Handy–Bessis bounds for a superconducting island with Josephson energy −2 cos φ − 4 cos 2φ

A superconducting island has H = 4n² + V in units of its charging energy e²/2C, with V = −2 cos φ − 4 cos 2φ. The phase φ has period 2π, and n = −i d/dφ counts Cooper pairs, with no cut-off. V has a local minimum of −6.00 at φ = 0; a local minimum of −2.00 at φ = π; local maxima of 4.12 at φ ≈ ±1.70. Bound the lowest level, E₀.

Bounds, including derived ones, are rounded outwards (lower ones down, upper ones up). Widths come from the printed numbers.

The lowest state has no node, so cₜ = ∫ψ cos tφ dφ are the moments of a positive measure. For a test function h, (H − E)h = R with
  R = −4h″ + (−2 cos φ − 4 cos 2φ − E)h.
At E = E₀, ∫Rψ dφ = 0. Taking h = cos tφ gives
  −2cₜ₊₂ − cₜ₊₁ + [4t² − E]cₜ − cₜ₋₁ − 2cₜ₋₂ = 0
With c₀ = 1, in terms of E and c₁,
  c₂ = −0.25E − 0.5c₁
  c₃ = −0.5 + 0.125E + 1.25c₁ − 0.5Ec₁
  c₄ = (−12 − 33E + 2E² − 82c₁ + 8Ec₁)/16
  c₅ = (−276 + 117E − 4E² + 778c₁ − 316Ec₁ + 8E²c₁)/32
  c₆ = (−1244 − 4305E + 326E² − 4E³ − 11282c₁ + 1520Ec₁ − 24E²c₁)/64

Their Toeplitz matrix must be positive. Where that fails, some h has R > 0, which the integral above forbids at E₀. At E = −3,
  h = 4 + cos 2φ
  h″ = −4 cos 2φ
  R = 10 − 9 cos φ + 3 cos 2φ − cos 3φ − 2 cos 4φ
R is positive, with minimum 1.0 at φ = 0. As h > 0 too, the local energy E + R/h exceeds E, and E₀ > −3 (Barta).
At E = −1.28,
  h = 6949 + 5017 cos φ + 1925 cos 2φ + 323 cos 3φ + 64 cos 4φ + 7 cos 5φ + cos 6φ
  h″ = −5017 cos φ − 7700 cos 2φ − 2907 cos 3φ − 1024 cos 4φ − 175 cos 5φ − 36 cos 6φ
  R = 27.72 − 13.24 cos φ + 4.44 cos 3φ − 4.08 cos 4φ − 2.04 cos 5φ + 10.28 cos 6φ − 15 cos 7φ − 2 cos 8φ
R is positive, with minimum 6.1 at φ = 0. Also h > 0, so E₀ > −1.28.
At E = −1.16,
  h = −108 − 80 cos φ − 30 cos 2φ − 5 cos 3φ − cos 4φ
  h″ = 80 cos φ + 120 cos 2φ + 45 cos 3φ + 16 cos 4φ
  R = 14.72 + 3.2 cos φ + 4.2 cos 2φ + 5.2 cos 3φ − 0.16 cos 4φ + 11 cos 5φ + 2 cos 6φ
R is positive, with minimum 1.4 at φ = π. Here h < 0, so the local energy E + R/h is below E, and E₀ < −1.16.
At E = −1.275,
  h = −6926 − 5020 cos φ − 1920 cos 2φ − 323 cos 3φ − 64 cos 4φ − 7 cos 5φ − cos 6φ
  h″ = 5020 cos φ + 7680 cos 2φ + 2907 cos 3φ + 1024 cos 4φ + 175 cos 5φ + 36 cos 6φ
  R = 29.35 − 22.5 cos φ + 7 cos 2φ − 1.825 cos 3φ − 5.6 cos 4φ + 2.075 cos 5φ − 10.275 cos 6φ + 15 cos 7φ + 2 cos 8φ
R is positive, with minimum 1.6 at φ ≈ ±1.26. Here h < 0, so the local energy E + R/h is below E, and E₀ < −1.275.
The table has the best bounds found as more moments are used, each with an exactly checked h. Diagonalization guides the search for E. The interval's width is relative to the first excitation energy, E₁ − E₀ ≈ 3.91.

moments up to | largest parity block | E₀ | width | seconds
harmonic 2 | 2 | [−6.1, 4.2] | 2.6 | 0.03
harmonic 4 | 3 | [−2.4, 0.3] | 0.69 | 0.03
harmonic 6 | 4 | [−1.36, −1.19] | 0.043 | 0.04
harmonic 8 | 5 | [−1.2791, −1.2758] | 8.4×10⁻⁴ | 0.04
harmonic 10 | 6 | [−1.277470, −1.277436] | 8.7×10⁻⁶ | 0.04
harmonic 12 | 7 | [−1.27745337, −1.27745315] | 5.6×10⁻⁸ | 0.06

E₀ is concave in the coefficient of cos φ in V, with slope ⟨cos φ⟩. The same method gives E₀ ≥ −1.4073627 at −2.2 and E₀ ≥ −1.1524511 at −1.8. The chords to E₀ ≤ −1.27745315 at −2 put ⟨cos φ⟩ in [0.625, 0.650], and diagonalization gives 0.638.

Perturbation theory about the free island multiplies its lowest state by 1 + h₁ + h₂ + …, with
  h₁ = 0.5 cos φ + 0.25 cos 2φ
  h₂ = (360 cos φ + 36 cos 2φ + 40 cos 3φ + 9 cos 4φ)/1152
Its partial sums, of the terms as rounded, compare with the best bounds on E₀ as follows.

order | energy term | sum | (sum − nearer bound)/(E₁ − E₀)
0 and 1 | 0 | 0 | 0.33
2 | −1 | −1.0000 | 0.071
3 | −0.375 | −1.3750 | −0.025
4 | −325/4608 ≈ −0.0705 | −1.4455 | −0.043
5 | 845/9216 ≈ 0.0917 | −1.3538 | −0.020
6 | ≈ 0.1095 | −1.2443 | 0.0085

Let E* be the lowest level for V = −2 cos φ − 2 cos 2φ. With test functions h,
  R = −4h″ + (−2 cos φ − 2 cos 2φ − E)h
  −cₜ₊₂ − cₜ₊₁ + [4t² − E]cₜ − cₜ₋₁ − cₜ₋₂ = 0
  c₂ = −0.5E − c₁
  c₃ = −1 + 0.5E + 4c₁ − Ec₁
  c₄ = −8.5E + 0.5E² − 21c₁ + 2Ec₁
At E = −0.77,
  h = 354 + 203 cos φ + 55 cos 2φ + 7 cos 3φ + cos 4φ
  h″ = −203 cos φ − 220 cos 2φ − 63 cos 3φ − 16 cos 4φ
  R = 14.58 − 4.69 cos φ + 3.35 cos 2φ − 1.61 cos 3φ + 2.77 cos 4φ − 8 cos 5φ − cos 6φ
R is positive, with minimum 3.8 at φ ≈ ±1.19. Also h > 0, so E* > −0.77.
At E = −0.71,
  h = −346 − 205 cos φ − 54 cos 2φ − 7 cos 3φ − cos 4φ
  h″ = 205 cos φ + 216 cos 2φ + 63 cos 3φ + 16 cos 4φ
  R = 13.34 − 7.55 cos φ + 2.66 cos 2φ + 3.03 cos 3φ − 3.71 cos 4φ + 8 cos 5φ + cos 6φ
R is positive, with minimum 1.3 at φ ≈ ±0.613. Here h < 0, so the local energy E + R/h is below E, and E* < −0.71.
Moments up to harmonic 12 put E* in [−0.73775020, −0.73775018], and E* − E₀ in [0.53970295, 0.53970319].